# Aronszajn's intermediate Hamiltonians, which keep a few squares of a positive perturbation: one C–C σ bond and two C–N π bonds of malononitrile

Malononitrile (C₃H₂N₂, SMILES N#CCC#N, with its heavy atoms numbered from the left). Its heavy atoms lie in the xz plane. Bond lengths in Å: N1–C2 1.14; C2–C3 1.45. We keep 6 electrons in 6 localized RHF/6-31G orbitals, and freeze the other 28. Filled in the mean field: 1 = σ(C2–C3), 2 = π(N1–C2), 3 = πy(N1–C2). Empty: 4 = π*(N1–C2), 5 = πy*(N1–C2), 6 = σ*(C2–C3). The exchange integrals (pq|pq) listed below are rounded up, to keep the repulsion positive.

H = Σ h_pq E_pq + ½ Σ (pq|rs) (E_pq E_rs − δ_qr E_ps), where E_pq = a†_p↑ a_q↑ + a†_p↓ a_q↓. It is defined by these rounded integrals, in units of 5 millihartree, with h_pq = h_qp and (pq|rs) = (qp|rs) = (rs|pq). Any others are zero.
h11 = −619, h22 = −545, h33 = −544, h44 = −480, h55 = −479, h66 = −394, h12 = 1, h16 = −65, h24 = 26, h26 = −1, h35 = 26
(11|11) = 141, (11|22) = 76, (11|33) = 76, (11|44) = 85, (11|55) = 85, (11|66) = 132, (22|22) = 105, (22|33) = 96, (22|44) = 106, (22|55) = 98, (22|66) = 74, (33|33) = 105, (33|44) = 99, (33|55) = 106, (33|66) = 73, (44|44) = 113, (44|55) = 104, (44|66) = 82, (55|55) = 112, (55|66) = 82, (66|66) = 134
(12|12) = 5, (13|13) = 5, (14|14) = 7, (15|15) = 7, (16|16) = 31, (23|23) = 5, (24|24) = 33, (25|25) = 4, (26|26) = 3, (34|34) = 4, (35|35) = 32, (36|36) = 3, (45|45) = 5, (46|46) = 6, (56|56) = 6
(11|16) = 5, (11|24) = −24, (11|35) = −24, (22|16) = 17, (22|24) = 6, (22|35) = 6, (33|16) = 17, (33|24) = 6, (33|35) = 7, (44|16) = 19, (44|24) = 5, (44|35) = 4, (55|16) = 19, (55|24) = 4, (55|35) = 4, (66|16) = −2, (66|24) = −23, (66|35) = −23
(12|14) = −5, (12|26) = 3, (12|46) = −4, (13|15) = −5, (13|36) = 3, (13|56) = −4, (14|26) = −4, (14|46) = 5, (15|36) = −4, (15|56) = 5, (16|24) = −8, (16|35) = −7, (23|45) = 4, (24|35) = 26, (25|34) = 3, (26|46) = −4, (36|56) = −4

Proved bounds are rounded outwards, and the gaps between them come from the printed numbers. Means, estimates and other approximate numbers below are rounded one at a time, so a list of them can miss its exact total in the last digit, and one that shows as zero may just be small.

Let E be the lowest energy of 6 electrons in a singlet. The plan is to write H = B + V, where B's spectrum is known and V is positive, and then to keep just enough of V. We use the whole space to decide what to keep. But the proof needs V's action on only a few states, so it also works when there are infinitely many, provided that B has only finitely many levels, and no continuum, below E. Write n1 = E_11, T12 = E_12 + E_21 and so on.

## A trial state

H is small enough to diagonalize numerically, so we use the ground state and its energy to choose a short trial state, allowing up to nine configurations and 30 determinants in all. For an upper bound, mix these configurations, where |2↑↓↑↓0⟩ means a†_1↑ a†_1↓ a†_2↑ a†_3↓ a†_4↑ a†_5↓ acting on the vacuum, and so on:
φ1 = |222000⟩
φ2 = |2↑↑↓↓0⟩ + |2↑↓↑↓0⟩ − 2|2↑↓↓↑0⟩ − 2|2↓↑↑↓0⟩ + |2↓↑↓↑0⟩ + |2↓↓↑↑0⟩
φ3 = |202200⟩
φ4 = |220020⟩
φ5 = |022002⟩
φ6 = |200220⟩
φ7 = |↑↓2↑0↓⟩ − |↑↓2↓0↑⟩ − |↓↑2↑0↓⟩ + |↓↑2↓0↑⟩
φ8 = |↑2↓0↑↓⟩ − |↑2↓0↓↑⟩ − |↓2↑0↑↓⟩ + |↓2↑0↓↑⟩
φ9 = |0↑↑↓↓2⟩ + |0↑↓↑↓2⟩ − 2|0↑↓↓↑2⟩ − 2|0↓↑↑↓2⟩ + |0↓↑↓↑2⟩ + |0↓↓↑↑2⟩
The determinant |222000⟩ has the energy −2·619 − 2·545 − 2·544 + 141 + 105 + 105 + 4·76 + 4·76 + 4·96 − 2·5 − 2·5 − 2·5 = −2103. By the Slater–Condon rules, the lower triangle of ⟨φi|H + 2103|φj⟩ is
φ1: 0
φ2: −156, 2598
φ3: 33, −132, 184
φ4: 32, −132, 0, 179
φ5: 31, 0, 0, 0, 431
φ6: 0, −156, 32, 33, 0, 371
φ7: 24, −18, 0, 0, 0, 0, 1128
φ8: 22, −24, 0, −2, −2, 0, 36, 1126
φ9: 0, 372, 0, 0, −156, 0, −42, −48, 7722
Take ψ = 500 φ1 + 22 φ2 − 70 φ3 − 69 φ4 − 35 φ5 + 21 φ6 − 9 φ7 − 9 φ8 − 2 φ9. Then ⟨ψ|H + 2103|ψ⟩ = −5098343 and ⟨ψ|ψ⟩ = 267831, so E ≤ −2103 − 5098343/267831 ≤ −2122.03.

## Choosing the solvable part

Taking V to be the whole repulsion would leave a lowest energy of about −3487, which is far too low. So put only the repulsion of the density's fluctuation into V. That is ½ Σ (pq|rs) δE_pq δE_rs, with each δE measured from its mean in φ1, and an exact Cholesky factorization shows that it is a sum of squares. What it leaves of H is
−1694 − 131 n1 − 68.5 n2 − 67 n3 + 16 n4 + 16 n5 + 72.5 n6 + T12 + 3.5 T16 + T24 − T26 + 3 T35
Squaring a_p ± a_q and its adjoint bounds each ±T_pq by n_p + n_q, by 4 − n_p − n_q, and so by 2. Use the first if φ1 has fewer than two electrons in p and q, the second if it has more, and otherwise 2. Putting those squares into V too leaves
B = −1715 − 130 n1 − 67.5 n2 − 67 n3 + 16 n4 + 16 n5 + 72.5 n6

From here on, measure energies from −2103, so that the upper bound from ψ is −19.03. With the occupations written in a row, the lowest of B's 175 singlet levels are
−141 for 222000, −58 for 221100, −58 for 221010, −57.5 for 212100, −57.5 for 212010, −1.5 for 221001, −1 for 212001, 5 for 122100
Each square that we keep will have rank one, so adding it to B can lift only one level past a given energy. So a tight bound needs a square for each level of B below E. If no level lies between E and the energy of ψ, that is five squares.

## Keeping one square

Since V = H − B is positive, the Cauchy–Schwarz inequality gives V ≥ V|ψ⟩⟨ψ|V/⟨ψ|V|ψ⟩. More generally, for several states u,
V ≥ Σ V|u_j⟩ (S⁻¹)_jk ⟨u_k|V, with S_jk = ⟨u_j|V|u_k⟩,
because the difference is (1 − R)† V (1 − R), for R = Σ |u_j⟩ (S⁻¹)_jk ⟨u_k|V. Call B plus the right-hand side H′. It acts on each u just as H does, so it is best to start with a good trial state.
For the normalized ψ, V has a mean of about 109.2, and Vψ has a length of about 121.9, with 94% of its weight on 222000 and 2.5% on 022002, leaving out any smaller parts.

The lowest levels of H′ are now about −58.21, −58.00 and −57.53. In its lowest state, the part of V that has been left out has a mean of about 188.38.

## The second square

Let w be the lowest state of H′, normalized, and V′ the part of V that is left out. Adding a state χ to the u raises the energy of w by ⟨χ|V′|w⟩²/⟨χ|V′|χ⟩, but the lowest level can't rise past the present second one. For each new square, we evaluate that formula for every configuration of up to six determinants that the u don't already span. The leading candidates are those in the top three, either by that formula or by their weight in w. Here are the leading candidates out of 170 configurations, with computed values.

|222000⟩: weight 0.008 in w, raises its energy by 0.15, new lowest level −58.17
|22↑0↓0⟩ − |22↓0↑0⟩: weight 0.974 in w, raises its energy by 185.32, new lowest level −58.00
|2↑2↓00⟩ − |2↓2↑00⟩: weight 0.018 in w, raises its energy by 28.49, new lowest level −58.11
|2↑0↓20⟩ − |2↓0↑20⟩: weight 0.000 in w, raises its energy by 14.17, new lowest level −58.00

Take χ1 = |22↑0↓0⟩ − |22↓0↑0⟩. For the normalized χ1, V has a mean of about 177.0, and Vχ1 has a length of about 196.6, with 81% of its weight on 221010, 6.2% on 210120, 6.0% on 212100 and 2.8% on 201210, leaving out any smaller parts.

The lowest levels of H′ are now about −58.00, −57.54 and −57.50. In its lowest state, the part of V that has been left out has a mean of about 128.00.

## The third square

|222000⟩: weight 0.000 in w, raises its energy by 0.00, new lowest level −58.00
|22↑↓00⟩ − |22↓↑00⟩: weight 1.000 in w, raises its energy by 128.00, new lowest level −57.54
|22↑00↓⟩ − |22↓00↑⟩: weight 0.000 in w, raises its energy by 0.00, new lowest level −58.00
|2↑02↓0⟩ − |2↓02↑0⟩: weight 0.000 in w, raises its energy by 2.73, new lowest level −57.54
|02↑↓02⟩ − |02↓↑02⟩: weight 0.000 in w, raises its energy by 6.28, new lowest level −57.54

Take χ2 = |22↑↓00⟩ − |22↓↑00⟩. For the normalized χ2, V has a mean of about 128.0, and Vχ2 has a length of about 134.4, with 91% of its weight on 221100, 5.3% on 021102 and 2.2% on 210210, leaving out any smaller parts.

The lowest levels of H′ are now about −57.54, −57.50 and −21.15. In its lowest state, the part of V that has been left out has a mean of about 155.01.

## The fourth square

|222000⟩: weight 0.000 in w, raises its energy by 0.00, new lowest level −57.54
|2↑2↓00⟩ − |2↓2↑00⟩: weight 0.931 in w, raises its energy by 155.01, new lowest level −57.50
2|2↑↑↓↓0⟩ − |2↑↓↑↓0⟩ − |2↑↓↓↑0⟩ − |2↓↑↑↓0⟩ − |2↓↑↓↑0⟩ + 2|2↓↓↑↑0⟩: weight 0.000 in w, raises its energy by 0.00, new lowest level −57.54
|20↑2↓0⟩ − |20↓2↑0⟩: weight 0.000 in w, raises its energy by 7.80, new lowest level −57.50
|0↑2↓02⟩ − |0↓2↑02⟩: weight 0.000 in w, raises its energy by 4.42, new lowest level −57.50

Take χ3 = |2↑2↓00⟩ − |2↓2↑00⟩. For the normalized χ3, V has a mean of about 179.5, and Vχ3 has a length of about 198.8, with 82% of its weight on 212100, 6.1% on 201210, 5.8% on 221010 and 2.6% on 210120, leaving out any smaller parts.

The lowest levels of H′ are now about −57.50, −21.16 and −1.50. In its lowest state, the part of V that has been left out has a mean of about 129.44.

## The fifth square

|222000⟩: weight 0.000 in w, raises its energy by 0.00, new lowest level −57.50
|22↑00↓⟩ − |22↓00↑⟩: weight 0.000 in w, raises its energy by 0.00, new lowest level −57.50
|2↑20↓0⟩ − |2↓20↑0⟩: weight 1.000 in w, raises its energy by 129.44, new lowest level −21.16
|20↑↓20⟩ − |20↓↑20⟩: weight 0.000 in w, raises its energy by 2.70, new lowest level −56.09
|0↑20↓2⟩ − |0↓20↑2⟩: weight 0.000 in w, raises its energy by 6.30, new lowest level −52.98

Take χ4 = |2↑20↓0⟩ − |2↓20↑0⟩. For the normalized χ4, V has a mean of about 129.5, and Vχ4 has a length of about 135.8, with 91% of its weight on 212010, 5.2% on 012012 and 2.2% on 201120, leaving out any smaller parts.

The lowest levels of H′ are now about −21.16, −1.50 and −0.91. In its lowest state, the part of V that has been left out has a mean of about 4.51.
The lowest level is now within about 12% of the upper bound, which is our rule for stopping.

## Proving the bound

Completing squares in two different orders shows that the number of levels of H′ below L is the number of levels of B below L, less the number of negative eigenvalues of the Weinstein–Aronszajn matrix
W_jk = S_jk + ⟨u_j|V (B − L)⁻¹ V|u_k⟩.
Take L = −21.17, which has five levels of B below it. With the states as written, and not normalized, the lower triangle of W is about
ψ: −120738
χ1: −12796, −1409
χ2: 0, 0, −620
χ3: −8528, −787, 0, −1474
χ4: 0, 0, −26.1, 0, −650
Gaussian elimination in exact arithmetic, on the unrounded matrix, gives pivots of about −120738, −52, −620, −611 and −649, of which five are negative. So H′ has no level below L, and E ≥ −2103 − 21.17 = −2124.17.

## Result

So −2124.17 ≤ E ≤ −2122.03 is proved for this Hamiltonian. The window is 2.14 wide (about 11 millihartree), against the 19.03 by which the upper bound lies below the mean-field determinant. Diagonalizing in floating point gives E ≈ −2122.88, which isn't part of the proof.

# The same method for 5 electrons in 5 orbitals of the radical cation of ketenimine with its C1–H5 bond stretched to 1.25 Å

C₂H₃N⁺, the radical cation of ketenimine (SMILES C=C=N, with its heavy atoms numbered from the left), with its C1–H5 bond stretched from 1.08 to 1.25 Å. Bond lengths in Å: C1–H4 1.08. We keep 5 electrons in 5 delocalized ROHF/6-31G* orbitals of the doublet, named by their main parts, and freeze the other 16. Filled in the mean field: 1 = σ(C1–H4) + σ(C1–H5), 2 = σ(C1–H4) − σ(C1–H5). Half filled: 3 = p(C1) − p(N). Empty: 4 = σ*(C1–H5), 5 = σ*(C1–H4). The exchange integrals (pq|pq) listed below are rounded up, to keep the repulsion positive.

H = Σ h_pq E_pq + ½ Σ (pq|rs) (E_pq E_rs − δ_qr E_ps), where E_pq = a†_p↑ a_q↑ + a†_p↓ a_q↓. It is defined by these rounded integrals, in units of 5 millihartree, with h_pq = h_qp and (pq|rs) = (qp|rs) = (rs|pq). Any others are zero.
h11 = −587, h22 = −530, h33 = −463, h44 = −396, h55 = −381, h12 = −4, h14 = −49, h15 = −37, h24 = 39, h25 = −34, h45 = −2
(11|11) = 122, (11|22) = 100, (11|33) = 88, (11|44) = 96, (11|55) = 112, (22|22) = 104, (22|33) = 84, (22|44) = 102, (22|55) = 93, (33|33) = 96, (33|44) = 78, (33|55) = 83, (44|44) = 120, (44|55) = 80, (55|55) = 125
(12|12) = 24, (13|13) = 10, (14|14) = 15, (15|15) = 19, (23|23) = 4, (24|24) = 21, (25|25) = 16, (34|34) = 5, (35|35) = 4, (45|45) = 9
(11|12) = 9, (11|14) = 15, (11|15) = 8, (11|24) = −12, (11|25) = 3, (11|45) = 7, (22|12) = −6, (22|14) = 6, (22|15) = 8, (22|24) = −4, (22|25) = 9, (22|45) = −5, (33|12) = 1, (33|14) = 14, (33|15) = 12, (33|24) = −14, (33|25) = 14, (33|45) = −1, (44|12) = −19, (44|14) = 5, (44|15) = 13, (44|24) = 9, (44|25) = 6, (44|45) = −9, (55|12) = 21, (55|14) = 8, (55|15) = −4, (55|24) = −17, (55|45) = 10
(12|14) = −1, (12|15) = −6, (12|24) = −9, (12|25) = −4, (12|45) = 9, (13|23) = −1, (13|34) = 5, (13|35) = 4, (14|15) = 7, (14|24) = −12, (14|25) = 7, (14|45) = 3, (15|24) = 1, (15|25) = 12, (15|45) = −4, (23|34) = −2, (23|35) = 1, (24|25) = −6, (24|45) = −5, (25|45) = −6, (34|35) = 1

Let E be the lowest energy of 5 electrons in a doublet.

## A trial state

H is small enough to diagonalize numerically, so we use the ground state and its energy to choose a short trial state, allowing up to nine configurations and 30 determinants in all. For an upper bound, mix these configurations, where |↑↓↑20⟩ means a†_1↑ a†_2↓ a†_3↑ a†_4↑ a†_4↓ acting on the vacuum, and so on:
φ1 = |22↑00⟩
φ2 = |20↑20⟩
φ3 = |↑↓↑20⟩ − |↓↑↑20⟩
φ4 = |02↑02⟩
φ5 = |↑↓↑02⟩ − |↓↑↑02⟩
φ6 = |20↑02⟩
φ7 = |02↑20⟩
φ8 = |↑↑↑↓↓⟩ + |↑↓↑↑↓⟩ − 2|↑↓↑↓↑⟩ − 2|↓↑↑↑↓⟩ + |↓↑↑↓↑⟩ + |↓↓↑↑↑⟩
φ9 = |↑2↑↓0⟩ − 2|↑2↓↑0⟩ + |↓2↑↑0⟩
The determinant |22↑00⟩ has the energy −2·587 − 2·530 − 463 + 122 + 104 + 4·100 + 2·88 + 2·84 − 2·24 − 10 − 4 = −1789. By the Slater–Condon rules, the lower triangle of ⟨φi|H + 1789|φj⟩ is
φ1: 0
φ2: 21, 273
φ3: 24, −39, 674
φ4: 19, 0, 0, 399
φ5: −24, 0, 18, 43, 796
φ6: 16, 9, 0, 24, 73, 375
φ7: 15, 24, −69, 9, 0, 0, 379
φ8: −42, 54, −105, 54, 87, 12, 12, 3942
φ9: −15, 0, 6, 0, 0, 0, 15, −3, 987
Take ψ = 200 φ1 − 16 φ2 − 9 φ3 − 10 φ4 + 7 φ5 − 9 φ6 − 8 φ7 + 2 φ8 + 3 φ9. Then ⟨ψ|H + 1789|ψ⟩ = −263986 and ⟨ψ|ψ⟩ = 40863, so E ≤ −1789 − 263986/40863 ≤ −1795.46.

## Choosing the solvable part

Taking V to be the whole repulsion would leave a lowest energy of about −2766, which is far too low. So put only the repulsion of the density's fluctuation into V. That is ½ Σ (pq|rs) δE_pq δE_rs, with each δE measured from its mean in φ1, and an exact Cholesky factorization shows that it is a sum of squares. What it leaves of H is
−1244 − 150 n1 − 122.5 n2 − 82.5 n3 − 7 n4 + 25.5 n5 + 2 T12 + T14 + 3.5 T15 − 5 T24 + 4.5 T25 − 0.5 T45
Squaring a_p ± a_q and its adjoint bounds each ±T_pq by n_p + n_q, by 4 − n_p − n_q, and so by 2. Use the first if φ1 has fewer than two electrons in p and q, the second if it has more, and otherwise 2. Putting those squares into V too leaves
B = −1280 − 148 n1 − 120.5 n2 − 82.5 n3 − 7.5 n4 + 25 n5

From here on, measure energies from −1789, so that the upper bound from ψ is −6.46. With the occupations written in a row, the lowest of B's 75 doublet levels are
−110.5 for 22100, −72.5 for 21200, −45 for 12200, −35.5 for 22010, −3 for 22001, 2.5 for 21110 (two states), 30 for 12110 (two states)
Each square that we keep will have rank one, so adding it to B can lift only one level past a given energy. So a tight bound needs a square for each level of B below E. If no level lies between E and the energy of ψ, that is four squares.

## Keeping one square

For the normalized ψ, V has a mean of about 98.5, and Vψ has a length of about 106.8, with 93% of its weight on 22100, leaving out any smaller parts.

The lowest levels of H′ are now about −72.50, −45.00 and −35.50. In its lowest state, the part of V that has been left out has a mean of about 121.50.

## The second square

Here are the leading candidates out of 73 configurations, with computed values.

|22↑00⟩: weight 0.000 in w, raises its energy by 0.00, new lowest level −72.50
|220↑0⟩: weight 0.000 in w, raises its energy by 0.03, new lowest level −72.49
|2↑200⟩: weight 1.000 in w, raises its energy by 121.50, new lowest level −45.01
|0↑220⟩: weight 0.000 in w, raises its energy by 1.14, new lowest level −71.86
|0↑202⟩: weight 0.000 in w, raises its energy by 2.05, new lowest level −71.21

Take χ1 = |2↑200⟩. For the normalized χ1, V has a mean of about 121.5, and Vχ1 has a length of about 127.2, with 91% of its weight on 21200 and 2.2% on 01202, leaving out any smaller parts.

The lowest levels of H′ are now about −45.01, −35.51 and −9.29. In its lowest state, the part of V that has been left out has a mean of about 130.92.

## The third square

|220↑0⟩: weight 0.000 in w, raises its energy by 0.20, new lowest level −45.00
|202↑0⟩: weight 0.000 in w, raises its energy by 0.61, new lowest level −44.78
|↑2200⟩: weight 1.000 in w, raises its energy by 130.92, new lowest level −35.53
|↑0220⟩: weight 0.000 in w, raises its energy by 2.75, new lowest level −43.47
|↑0202⟩: weight 0.000 in w, raises its energy by 1.37, new lowest level −44.19

Take χ2 = |↑2200⟩. For the normalized χ2, V has a mean of about 131.0, and Vχ2 has a length of about 136.8, with 92% of its weight on 12200 and 2.4% on 10220, leaving out any smaller parts.

The lowest levels of H′ are now about −35.53, −9.29 and −3.07. In its lowest state, the part of V that has been left out has a mean of about 131.96.

## The fourth square

|220↑0⟩: weight 0.998 in w, raises its energy by 131.96, new lowest level −9.29
|2↑020⟩: weight 0.000 in w, raises its energy by 2.59, new lowest level −34.53
|202↑0⟩: weight 0.000 in w, raises its energy by 0.15, new lowest level −35.48
|↑↓2↑0⟩ − |↓↑2↑0⟩: weight 0.000 in w, raises its energy by 0.01, new lowest level −35.52
|020↑2⟩: weight 0.000 in w, raises its energy by 2.20, new lowest level −34.08

Take χ3 = |220↑0⟩. For the normalized χ3, V has a mean of about 132.5, and Vχ3 has a length of about 139.4, with 90% of its weight on 22010, 2.3% on 21020 and 1.9% on 02012, leaving out any smaller parts.

The lowest levels of H′ are now about −9.29, −3.08 and 2.50. In its lowest state, the part of V that has been left out has a mean of about 13.70.

## The fifth square

|22↑00⟩: weight 0.872 in w, raises its energy by 0.19, new lowest level −9.20
|2↑↓↑0⟩ − |2↓↑↑0⟩: weight 0.022 in w, raises its energy by 1.70, new lowest level −9.13
2|2↑↑↓0⟩ − |2↑↓↑0⟩ − |2↓↑↑0⟩: weight 0.077 in w, raises its energy by 9.54, new lowest level −8.49
2|2↑↑0↓⟩ − |2↑↓0↑⟩ − |2↓↑0↑⟩: weight 0.003 in w, raises its energy by 0.39, new lowest level −9.19

Take χ4 = 2|2↑↑↓0⟩ − |2↑↓↑0⟩ − |2↓↑↑0⟩. For the normalized χ4, V has a mean of about 137.5, and Vχ4 has a length of about 143.3, with 93% of its weight on 21110 and 1.8% on 01112, leaving out any smaller parts.

The lowest levels of H′ are now about −8.49, −3.08 and 2.98. In its lowest state, the part of V that has been left out has a mean of about 6.06.

## The sixth square

|22↑00⟩: weight 0.929 in w, raises its energy by 0.04, new lowest level −8.46
|2↑↓↑0⟩ − |2↓↑↑0⟩: weight 0.037 in w, raises its energy by 4.51, new lowest level −8.09
2|2↑↑0↓⟩ − |2↑↓0↑⟩ − |2↓↑0↑⟩: weight 0.003 in w, raises its energy by 0.29, new lowest level −8.42
|20↑20⟩: weight 0.005 in w, raises its energy by 0.00, new lowest level −8.49
|↑2↓0↑⟩ − |↓2↑0↑⟩: weight 0.003 in w, raises its energy by 0.39, new lowest level −8.36

Take χ5 = |2↑↓↑0⟩ − |2↓↑↑0⟩. For the normalized χ5, V has a mean of about 119.5, and Vχ5 has a length of about 125.9, with 91% of its weight on 21110 and 2.3% on 01112, leaving out any smaller parts.

The lowest levels of H′ are now about −8.09, −3.08 and 29.26. In its lowest state, the part of V that has been left out has a mean of about 1.63.
The best of the leading candidates for a seventh square, 2|20↑↑↓⟩ − |20↑↓↑⟩ − |20↓↑↑⟩, would raise the lowest level only to about −7.97, so stop here.

## Proving the bound

Take L = −8.09, which has four levels of B below it. With the states as written, and not normalized, the lower triangle of W is about
ψ: 57968
χ1: 0, −98.4
χ2: 0, 9.33, −322
χ3: 0, −13.8, 36.9, −497
χ4: 21721, 0, 0, 0, 11710
χ5: −4923, 0, 0, 0, 1204, 2997
Gaussian elimination in exact arithmetic, on the unrounded matrix, gives pivots of about 57968, −98, −321, −491, 3571 and −24, of which four are negative. So H′ has no level below L, and E ≥ −1789 − 8.09 = −1797.09.

## Result

So −1797.09 ≤ E ≤ −1795.46 is proved for this Hamiltonian. The window is 1.63 wide (about 8.1 millihartree), against the 6.46 by which the upper bound lies below the mean-field determinant. Diagonalizing in floating point gives E ≈ −1796.40, which isn't part of the proof.